A one-dimensional cluster ABC with contact forces

The real line holds one particle A of mass 1, one particle B of mass 1 and one particle C of mass 1. H = Σpᵢ²/2mᵢ + Σgᵢⱼδ(xᵢ − xⱼ) over three pairs (ħ = 1), where g(AB) = −1, g(AC) = −2 and g(BC) = 0. Is ABC stable, and where is the bottom E of its spectrum?

Decimal bounds, including those on the margin of stability, are rounded outwards (lower ones down, upper ones up). Percentages come from the printed bounds.

A pair of reduced mass μ has the cusp exp(−κ|x|), with κ = −μg: κ(AB) = 1 × 1/2 = 1/2, κ(AC) = 2 × 1/2 = 1 and κ(BC) = 0 × 1/2 = 0. So AB is bound at −½ × 1/2 × 1 = −1/4 and AC is bound at −½ × 1 × 2 = −1.

Hall–Post: the internal kinetic energy is the sum of the pairs' relative ones with weights (mᵢ + mⱼ)/3, and each weight divides that pair's energy. That gives E ≥ −(1/4)/(2/3) − 1/(2/3) = −15/8 = −1.8750.

Barta: E is at least the least Hψ/ψ of any positive ψ. The product ψ of the three cusps cancels every δ, and decays in each gap at the rate a = Σκ of the pairs spanning it. With vᵢ = −∂ᵢ ln ψ/mᵢ, the three orderings up to reflection have
ordering | a | v | Hψ/ψ = −Σ½mv² | probability
ABC | 3/2, 1 | −3/2, 1/2, 1 | −9/8 − 1/8 − 1/2 = −7/4 | 1/6
ACB | 3/2, 1/2 | −3/2, 1, 1/2 | −9/8 − 1/2 − 1/8 = −7/4 | 1/3
BAC | 1/2, 1 | −1/2, −1/2, 1 | −1/8 − 1/8 − 1/2 = −3/4 | 1/2
The least value, in ABC and ACB, proves E ≥ −7/4 = −1.7500. The probabilities go as 1/Πa, and averaging gives E ≤ −5/4 = −1.2500.

The v need not be a gradient. Squaring ∂ᵢ + mᵢvᵢ proves E ≥ −max Σ½mv² whenever the separation speeds of two neighbours, before and after their exchange, add up to at least −2g: 2 for AB, 4 for AC and 0 for BC. The optimum rounds to this, with v reversed and negated in mirror images.
ordering | v | Σ½mv²
ABC | −1.31, 0.48, 0.83 | 1.3177
ACB | −1.3, 0.83, 0.48 | 1.30465
BAC | −0.76, −0.55, 1.32 | 1.31125
In ACB, for instance, AC has 2.13 + 1.87 = 4 with CAB and CB has −0.35 + 0.35 = 0 with ABC. Hence E ≥ −1.3177.

For an upper bound, let the rate in a gap depend freely on the two groups that it separates: a = 1.4 for A–BC, 0.6 for B–AC and 1.1 for C–AB.
ordering | probability, rounded to sum to 1 | v | Σ½mv² | contacts Σga
ABC | 0.1936 | −1.4, 0.3, 1.1 | 1.630 | −1.4
ACB | 0.3548 | −1.4, 0.8, 0.6 | 1.480 | −2.8
BAC | 0.4516 | −0.6, −0.5, 1.1 | 0.9100 | −0.6 − 2.2 = −2.8
The unrounded entries give E ≤ −1.2774, and sums of 3, 8 and 24 such functions give −1.2832, −1.2879 and −1.2886 (0.36 s).

Against E ≤ −1.2886, relative gaps are 46% for Hall–Post, 36% for Barta and 1.7% for the unrounded v, whose bound is −1.3102 (6 ms). Uncertified, the optimum's multipliers (and the trial state) give probability 0.386 (0.426) to BAC, 0.388 (0.371) to ACB and 0.226 (0.203) to ABC, while ⟨δ⟩ is 0.59 (0.55) for AB, 1.02 (1.01) for AC and 0.37 (0.41) for BC.

Thresholds are −1 for B + AC, −1/4 for C + AB and 0 for A + BC. So ABC is stable, by at least 0.2886 and at most 0.3102, against B + AC.